Classical Heisenberg spins on the stuffed honeycomb lattice, with J₁, J₁′, J₂, J₂′ and J₃

The infinite stuffed honeycomb lattice consists of the integer points (x, y), of type A where x − y is divisible by 3 and B elsewhere, with metric R² = x² + xy + y². Each site has a classical unit vector S in three dimensions, and H = Σ J Sᵢ·Sⱼ, counting each pair once, with couplings labelled by symmetry class.

class | R² | example | pairs per site
1 | 1 | (0,0) to (1,0), A–B | 2
1′ | 1 | (1,0) to (0,1), B–B | 1
2 | 3 | (2,0) to (0,1), B–B | 2
2′ | 3 | (0,0) to (1,1), A–A | 1
3 | 4 | (0,0) to (2,0), A–B | 2

Bound the ground-state energy per site, E₀, for (J₁, J₁′, J₂, J₂′, J₃) = (−6, 5, 1, 2, 1), (8, 8, 3, 4, 3), (4, 2, 4, 2, −1) and (4, 2, 1, 2, −1).

Decimal bounds are rounded outwards (lower ones down, upper ones up). Gaps come from the printed bounds.

The Luttinger–Tisza method relaxes |S| = 1 on every site to ⟨|S|²⟩ = 1 on average. The energy is then a quadratic form in Fourier modes, so E₀ ≥ min λ(k), where λ is the lowest eigenvalue of Λ = ½ Σ J e^(ik·r), summed over the separations r from one sublattice to another. Here k·r = ux + vy, and the sublattices are those of (0,0), (0,1) and (1,0). The nonzero upper entries are
Λ₁₁ = J₂′(cos(2u−v) + cos(u+v) + cos(u−2v))
Λ₁₂ = (1/2)J₁(e^(i(u−v)) + e^(iv) + e^(−iu)) + (1/2)J₃(e^(2iu) + e^(−2iv) + e^(i(−2u+2v)))
Λ₁₃ = (1/2)J₁(e^(iu) + e^(−iv) + e^(i(−u+v))) + (1/2)J₃(e^(i(2u−2v)) + e^(2iv) + e^(−2iu))
Λ₂₂ = Λ₃₃ = J₂(cos(2u−v) + cos(u+v) + cos(u−2v))
Λ₂₃ = (1/2)J₁′(e^(i(u−v)) + e^(iv) + e^(−iu))

Symmetric points of the zone, with some exact eigenvalues, are:
k₁ = (0°, 0°): (6J₂ − 3J₁′)/2, and two more
k₂ = (120°, 0°): −3J₂′/2, −3J₂/2 (×2)
k₃ = (120°, 60°): (J₁′ − 2J₂)/2, and two more

For (−6, 5, 1, 2, 1), in terms of each class's mean C = ⟨Sᵢ·Sⱼ⟩, the energy per site is E = −12C₁ + 5C₁′ + 2C₂ + 2C₂′ + 2C₃ ≥ −23. A squared sum of the spins a, b, c, … of a cluster is never negative, and averaging it over the cluster's symmetry images constrains these means. Brackets give the classes of its pairs. Elaborate squares can do better than simple ones, but are listed only where they match the best bound from λ.
On the rhombus a (0,0), b (1,0), c (0,1), d (1,1) [ab, ac, bd, cd in class 1; bc in 1′; ad in 2′], ⟨|a − b − c + d|²⟩ = 4 − 8C₁ + 2C₁′ + 2C₂′, so L₁ = 2 − 4C₁ + C₁′ + C₂′ ≥ 0.
On the centred triangle a (1,−1), b (−1,0), c (0,0), d (0,1) [ac, bc, cd in 1; ab, ad, bd in 2], ⟨|a + b − c + d|²⟩ = 4 − 6C₁ + 6C₂, so L₂ = 2 − 3C₁ + 3C₂ ≥ 0.
On the rectangle a (2,−1), b (0,0), c (2,0), d (0,1) [ac, bd in 1; cd in 2; ab in 2′; ad, bc in 3], ⟨|a + b + c + d|²⟩ = 4 + 4C₁ + 2C₂ + 2C₂′ + 4C₃, so L₃ = 2 + 2C₁ + C₂ + C₂′ + 2C₃ ≥ 0.
On the rhombus a (0,0), b (1,0), c (−1,1), d (0,1) [ab, ac, ad in 1; bd, cd in 1′; bc in 2], ⟨|b + c + d − a|²⟩ = 4 − 6C₁ + 4C₁′ + 2C₂, so L₄ = 2 − 3C₁ + 2C₁′ + C₂ ≥ 0. So E + 9 = (11/6)L₁ + (1/12)L₂ + (1/6)L₃ + (19/12)L₄ + (5/3)(1 + C₃) ≥ 0.
In floating point, λ = −9/2, −3, −9.1580 at the symmetric points. The least found is −9.1580, at k₃. That is weaker than the bound so far. The eigenvector at (−60°, 60°) would need |S|² = (1.32, 0.84, 0.84) on the sublattices.
Lyons and Kaplan fix ⟨|S|²⟩ on each type of site, so a shift of Λ’s diagonal that sums to zero costs unit spins nothing. Adding 2 on A and −1 on B lifts the least λ to −9, at k₃.
Collinear spins at azimuth k·r + φ on the site at r (one φ for each sublattice), with k = (120°, 60°), φ = (0°, −60°, 60°), all at polar angle 90° (as whenever none is given), have C = (1/3, −1/3, −1/3, −1/3, −1) and E = −9. So E₀ = −9. Relative to the size of the upper bound, the gaps were 156% (bonds) and 0 (squares).

For (8, 8, 3, 4, 3), E = 16C₁ + 8C₁′ + 6C₂ + 4C₂′ + 6C₃ ≥ −40.
On a (0,0), b (1,0), c (1,1), d (−1,2) [ab, bc in 1; ac, ad, cd in 2′; bd in 3], L₅ = ⟨|a + b + c + 2d|²⟩ = 7 + 4C₁ + 10C₂′ + 4C₃ ≥ 0.
On a (2,−1), b (0,0), c (1,0), d (2,0), e (0,1), f (1,1) [ac, ad, bc, be, cf, df, ef in 1; cd, ce in 1′; de in 2; ab, af, bf in 2′; ae, bd in 3], ⟨|a + b + c + d + e + f|²⟩ = 6 + 14C₁ + 4C₁′ + 2C₂ + 6C₂′ + 4C₃, so L₆ = 3 + 7C₁ + 2C₁′ + C₂ + 3C₂′ + 2C₃ ≥ 0.
On a (1,−1), b (0,0), c (1,0), d (2,0), e (0,1), f (1,1) [ab, bc, be, cf, df, ef in 1; ac, cd, ce in 1′; ad, ae, de in 2; bf in 2′; af, bd in 3], ⟨|a + b + c + d + e + f|²⟩ = 6 + 12C₁ + 6C₁′ + 6C₂ + 2C₂′ + 4C₃, so L₇ = 3 + 6C₁ + 3C₁′ + 3C₂ + C₂′ + 2C₃ ≥ 0.
On the centred triangle a (1,−1), b (1,0), c (2,0), d (0,1) [ab, bc, bd in 1′; ac, ad, cd in 2], L₈ = ⟨|a + 2b + c + d|²⟩ = 7 + 12C₁′ + 6C₂ ≥ 0.
On a (2,−1), b (0,0), c (1,0), d (2,0), e (0,1) [ac, ad, bc, be in 1; cd, ce in 1′; de in 2; ab in 2′; ae, bd in 3], L₉ = ⟨|a + b + c + d + e|²⟩ = 5 + 8C₁ + 4C₁′ + 2C₂ + 2C₂′ + 4C₃ ≥ 0. So E + 2543/288 = (1/96)L₅ + (11/24)L₆ + (4/3)L₇ + (17/288)L₈ + (19/32)L₉ ≥ 0.
Here λ = −7.2645, −6, −7.1583 at the symmetric points. The least found is −7.5269, at k = (45.7°, −45.7°). A grid of N steps along each reciprocal period misses at most B(2π/N)²/8, where B sums bounds on Λ's second derivatives in those phases. With B = 128/3, the grids N = 8, 64, 8192 (refined only where needed, in interval arithmetic) have the least λ = −7.5244, −7.5244, −7.52686, and so prove E₀ ≥ −10.9, −7.576, −7.5269, in 0.2 s. The eigenvector there would need |S|² = (0.34, 1.33, 1.33) on the sublattices.
Adding −19/50 on A and 19/100 on B lifts the least λ to −7.4151, at k₁. With B = 128/3, the grid N = 8192 has the least λ = −7.41508, and so proves E₀ ≥ −7.4151, in 0.1 s.
Coplanar spins with k = (−43.7°, 43.7°), φ = (0°, −103.9°, 103.9°) have C = (0.004444, −0.380214, −0.104917, −0.104917, −0.544670) and E ≤ −7.2877. Noncoplanar spins with k = (45.3°, −45.3°), φ = (180°, −86.2°, 86.2°) and polar angles (32°, 119.3°, 119.3°) have C = (−0.364465, −0.097227, 0.128904, 0.678350, −0.715208) and E ≤ −7.4136. So −7.4151 ≤ E₀ ≤ −7.4136. The gaps were 440% (bonds), 19% (squares), 1.5% (Luttinger–Tisza) and 0.020% (Lyons–Kaplan).

For (4, 2, 4, 2, −1), E = 8C₁ + 2C₁′ + 8C₂ + 2C₂′ − 2C₃ ≥ −22.
On the sites of L₁, ⟨|a + b + c + d|²⟩ = 4 + 8C₁ + 2C₁′ + 2C₂′, so L₁₀ = 2 + 4C₁ + C₁′ + C₂′ ≥ 0.
On the sites of L₂, ⟨|a + b + c + d|²⟩ = 4 + 6C₁ + 6C₂, so L₁₁ = 2 + 3C₁ + 3C₂ ≥ 0.
On the sites of L₈, ⟨|a + b + c + d|²⟩ = 4 + 6C₁′ + 6C₂, so L₁₂ = 2 + 3C₁′ + 3C₂ ≥ 0.
On the sites of L₃, ⟨|a + b − c − d|²⟩ = 4 − 4C₁ + 2C₂ + 2C₂′ − 4C₃, so L₁₃ = 2 − 2C₁ + C₂ + C₂′ − 2C₃ ≥ 0. So E + 26/3 = L₁₀ + 2L₁₁ + (1/3)L₁₂ + L₁₃ ≥ 0.
Here λ = 2.7058, −6, −8.6720 at the symmetric points. The least found is −8.6720, at k₃. That is weaker than the bound so far.
Adding 1/3 on A and −1/6 on B lifts the least λ to −26/3, at k₃.
Collinear spins with k = (180°, 0°), φ = (0°, 0°, 0°) have C = (−1/3, −1/3, −1/3, −1/3, 1) and E = −26/3. So E₀ = −26/3. The gaps were 154% (bonds) and 0 (squares).

For (4, 2, 1, 2, −1), E = 8C₁ + 2C₁′ + 2C₂ + 2C₂′ − 2C₃ ≥ −16. Better, E + 20/3 = (7/4)L₁₀ + (1/2)L₁₁ + (1/12)L₁₂ + (1/4)L₁₃ + (3/2)(1 − C₃) ≥ 0.
Here λ = −0.3640, −3, −6.9497 at the symmetric points. The least found is −6.9497, at k₃. That is weaker than the bound so far. The eigenvector at (−60°, 60°) would need |S|² = (3/2, 3/4, 3/4) on the sublattices.
Adding 7/3 on A and −7/6 on B lifts the least λ to −20/3, at k₃.
Collinear spins with k = (120°, 60°), φ = (0°, 120°, −120°) have C = (−1/3, −1/3, −1/3, −1/3, 1) and E = −20/3. So E₀ = −20/3. The gaps were 140% (bonds) and 0 (squares).